Saturation field of competing exchange on a bond-depleted checkerboard lattice, J = (0.4, 1, 0.6, −1)

Spins 1/2 sit on an infinite checkerboard lattice with 1/3 of its bonds removed. Its 2D cell has eight sites (A1 to A4, B1 to B4), and B4(0,1) is B4 shifted by (0,1) cells. Each cell's 16 bonds form four symmetry classes:
class 1, J₁ = 0.4: A1–A2, A1–A3, A2–A4, A3–A4 (making squares)
class 2, J₂ = 1: A1–B1, A2–B3, A3–B4, A4–B2 (making dimers)
class 3, J₃ = 0.6: A1–B4, A2–B1, A3–B2, A4–B3 (making dimers)
class 4, J₄ = −1: A1–B4(0,1), A2–B1(1,0), A3–B2(−1,0), A4–B3(0,−1) (making dimers)
H = Σ J Sᵢ·Sⱼ − h Σ Sᶻᵢ counts each bond once, with ħ = 1. Bound h*, the least h at which the fully polarized state is a ground state.

Bounds are rounded outwards (lower ones down, upper ones up). Gaps come from the printed bounds.

Let p₁, p₂, p₃, p₄ average the singlet projector Π = 1/4 − S·S by class, and n average ν = 1/2 − Sᶻ. A cell's energy exceeds the polarized state's by −1.6 p₁ − 4p₂ − 2.4 p₃ + 4p₄ + 8hn. Since 0 ≤ Πᵢⱼ ≤ νᵢ + νⱼ, and the antiferromagnetic couplings sum to 2.4 at A1 and 1.6 at B1, h* ≤ 2.4.

Give a magnon, or one flipped spin, the amplitudes u = 1, 1, 1, 1, −1, −1, −1, −1 on A1, A2, A3, A4, B1, B2, B3, B4, changing sign with each step along the first or second axis. A bond's Π is then (Δu)²/2, and by class Σ(Δu)² is 0, 4 × 2² = 16, 4 × 2² = 16 and 0. So h* ≥ (16 + 0.6 × 16)/(2 × 8) = 8/5 = 1.6.

This optimized state lies below the polarized one for h under its entry, by interval arithmetic.
state | h* ≥
one magnon, with Bloch phases (105°, 180°) per cell | 1.604
A search for compact bound states of two, three or four magnons found none that beats one magnon.

Spread the coefficients of −1.6 p₁ − 4p₂ − 2.4 p₃ + 4p₄ + 8hn over a cluster to make an operator W, perhaps with added terms whose weights cancel over equivalent places. If W ≥ 0, then summing its symmetry copies shows that no state lies below the polarized one, so h* ≤ h. Here is one of 12 clusters tried with tuned weights, the best trade-off of bound and simplicity in its size range:
I, a triangle with two of its seven neighbours: A1, A3, B4, B2(−1,0), B4(0,1)
The table has the best h at which a search by Newton's method certified each, to 0.001, with the number of free weights in brackets.
cluster | sites | equal weights | tuned weights | added pair terms | added three-site terms | gap relative to 1.604 | seconds
I | 5 | 3.188 | 1.605 (4) | 1.605 (6) | none free | 0.062% | 0.2

At h = 1.61, number the sites of I from 1 to 5 and share out these weights evenly:
Π, class 1, total −1.6: −1.6 over 1–2
Π, class 2, total −4: −4 over 2–3
Π, class 3, total −2.4: −2.4 over 1–3
Π, class 4, total 4: 2 over 1–5; 2 over 2–4
ν, A sites, total 6.44: 2.4 over 1; 4.04 over 2
ν, B sites, total 6.44: 6.2 over 3; 0.14 over 4; 0.1 over 5
With 1 to 5 flipped spins, W's lowest levels are 0.0054, 0.10, 0.79, 2.5, 13. Interval Cholesky factorization proves W ≥ 0.0054 outside the polarized state, where it vanishes, so h* ≤ 1.61. The table's 1.605 comes from a separate certificate at that h, with the weights tuned to seven decimals.

The best upper bound is the table's entry for I with tuned weights, whose certificate isn't printed. So 1.604 ≤ h* ≤ 1.605. The two sides are only 0.001 apart.